Temple's bound by hand for the lowest Pᵉ level of charges −3, −2, +12 with masses 1, 1, ∞

Particles 1, 2 and 3 have charges −3, −2, +12 and masses 1, 1, ∞, and move in continuous space. With ħ = 1,
H = p₁²/2 + p₂²/2 − 36/r₁ − 24/r₂ + 6/r₁₂,
where r₁ and r₂ are measured from particle 3.
The Pᵉ sector has L = 1 and even parity. It has no s orbitals, so its continuum starts at E∞ = −162, the 2p energy of the pair (1, 3). Enclose its lowest level E₁ with a single exponential, relative to the binding energy B = E∞ − E₁.

Bounds are rounded outwards (lower ones down, upper ones up). Gaps and the final percentages come from the printed numbers.

The next level. Removing the positive term 6/r₁₂ lowers the first levels to −234 (2p2p), −194 (2p3p) and −180 (2p4p). On 2p2p and 2p3p, r₁₂ has the matrix D ≈ [0.2549, −0.06421; −0.06421, 0.5431], and by Cauchy–Schwarz 1/r₁₂ is at least the operator that is D⁻¹ on them and 0 elsewhere (Bazley's projection). Adding 6D⁻¹ to their energies gives [−209.74, 2.87; 2.87, −182.61], with eigenvalues −210.04 and −182.31. 2p4p and the higher states stay put, so, rounding down, E₂ ≥ −182.4. With no level in between, (H − E₁)(H + 182.4) ≥ 0, which is Temple's E₁ ≥ ⟨H⟩ − σ²/(−182.4 − ⟨H⟩) for a state with ⟨H⟩ < −182.4 and variance σ².

An uncorrelated function. Take φ = A exp(−18r₁ − 10.5r₂), with wⱼ = xⱼ + iyⱼ, A = w₁z₂ − z₁w₂ and θᵢ the angle at particle i:
Hφ/φ = −217.125 − 3/r₂ + 6/r₁₂.
Here ⟨1/r₂⟩ = 5.25 and ⟨1/r₁₂⟩ ≈ 4.26686, so ⟨H⟩ ≈ −217.1250 − 15.7500 + 25.6012 = −207.2738, which rounds up to −207.273. Also ⟨1/r₁₂²⟩ ≈ 22.7641, ⟨1/r₂²⟩ = 36.75 and ⟨1/(r₂r₁₂)⟩ ≈ 26.3314. The covariances of 1/r₂ and 1/r₁₂ are
[9.188, 3.930; 3.930, 4.558].
Weighted by the coefficients in Hφ/φ, the diagonal gives 82.7 + 164.1 and the cross terms −141.5, so σ² ≈ 105.3. Subtracting 105.3/24.873 gives −211.51 ≤ E₁ ≤ −207.273.

A correlated function. Take φ = A exp(−18r₁ − 11.5r₂ + 0.8r₁₂):
Hφ/φ = −228.765 − 1/r₂ + 2.8/r₁₂ + 14.4 cos θ₁ + 9.2 cos θ₂.
Here ⟨1/r₂⟩ ≈ 5.4276, ⟨1/r₁₂⟩ ≈ 4.2349, ⟨cos θ₁⟩ ≈ 0.51499 and ⟨cos θ₂⟩ ≈ 0.80607, so ⟨H⟩ ≈ −228.7650 − 5.4276 + 11.8577 + 7.4159 + 7.4158 = −207.5032, which rounds up to −207.503. The covariances of 1/r₂, 1/r₁₂, cos θ₁ and cos θ₂ are
[10.03, 3.921, 0.4357, −0.3957; 3.921, 4.382, −0.1330, −0.2082; 0.4357, −0.1330, 0.1431, −0.02313; −0.3957, −0.2082, −0.02313, 0.05321].
Weighted by the coefficients in Hφ/φ, the diagonal gives 10.03 + 34.35 + 29.67 + 4.50 and the cross terms −54.80, so σ² ≈ 23.75. Subtracting 23.75/25.103 gives −208.450 ≤ E₁ ≤ −207.503.

For scale, a separate calculation with 91 Hylleraas terms gives −207.719541 ≤ E₁ ≤ −207.719470, whose upper end gives B ≈ 45.7. These are several choices of exp(−αr₁ − βr₂ + γr₁₂), some tuned on a coarse grid:
choice | α, β, γ | E₁ ≤ | σ² | E₁ ≥ | gap/B
hydrogenic | 18, 12, 0 | −205.971 | 192.76 | −214.15 | 0.18
tuned for ⟨H⟩ at γ = 0 | 17.5, 10.5, 0 | −207.366 | 103.75 | −211.53 | 0.091
tuned for Temple at γ = 0 | 18, 10.5, 0 | −207.273 | 105.3 | −211.51 | 0.093
tuned for ⟨H⟩ | 18, 11, 0.75 | −207.623 | 23.94 | −208.573 | 0.021
tuned for Temple | 18, 11.5, 0.8 | −207.503 | 23.75 | −208.450 | 0.021
exact cusps | 18, 12, 1.5 | −207.136 | 95.2 | −210.99 | 0.084

One more term, ψ = (1 + t f) A exp(−18r₁ − 11.5r₂ + 0.8r₁₂), with t chosen for the lower bound:
f | t | E₁ ≤ | σ² | E₁ ≥ | gap/B
r₁₂² | −0.27 | −207.436 | 23.0 | −208.355 | 0.020
r₁r₂ cos θ₃ | 0.94 | −207.5336 | 17.64 | −208.236 | 0.015
(r₁ − r₂)² | 0.28 | −207.542 | 21.48 | −208.397 | 0.019
r₂² | 1.1 | −207.643 | 18.81 | −208.389 | 0.016
The table leaves out f = r₁₂, r₁r₂, r₁, r₂ and (r₁₂ − r₂), each of which removes under 3% of the lower bound's error. For f = r₁r₂ cos θ₃, in Lehmann's form, E₁ ≥ −182.4 + ‖(H + 182.4)ψ‖²/⟨ψ|H + 182.4|ψ⟩ ≈ −182.4 − (653.91 − 11.329t + 5.0866t²)/(25.103 + 0.0017509t − 0.036264t²), which at t = 0.94 is at least −208.236.

Measured from −207.719470, that function's upper bound is 0.41% of B higher and its lower bound 1.1% lower, against 58% without repulsion. Bazley's small matrix itself gives E₁ ≥ −210.1, which is 5.2% lower.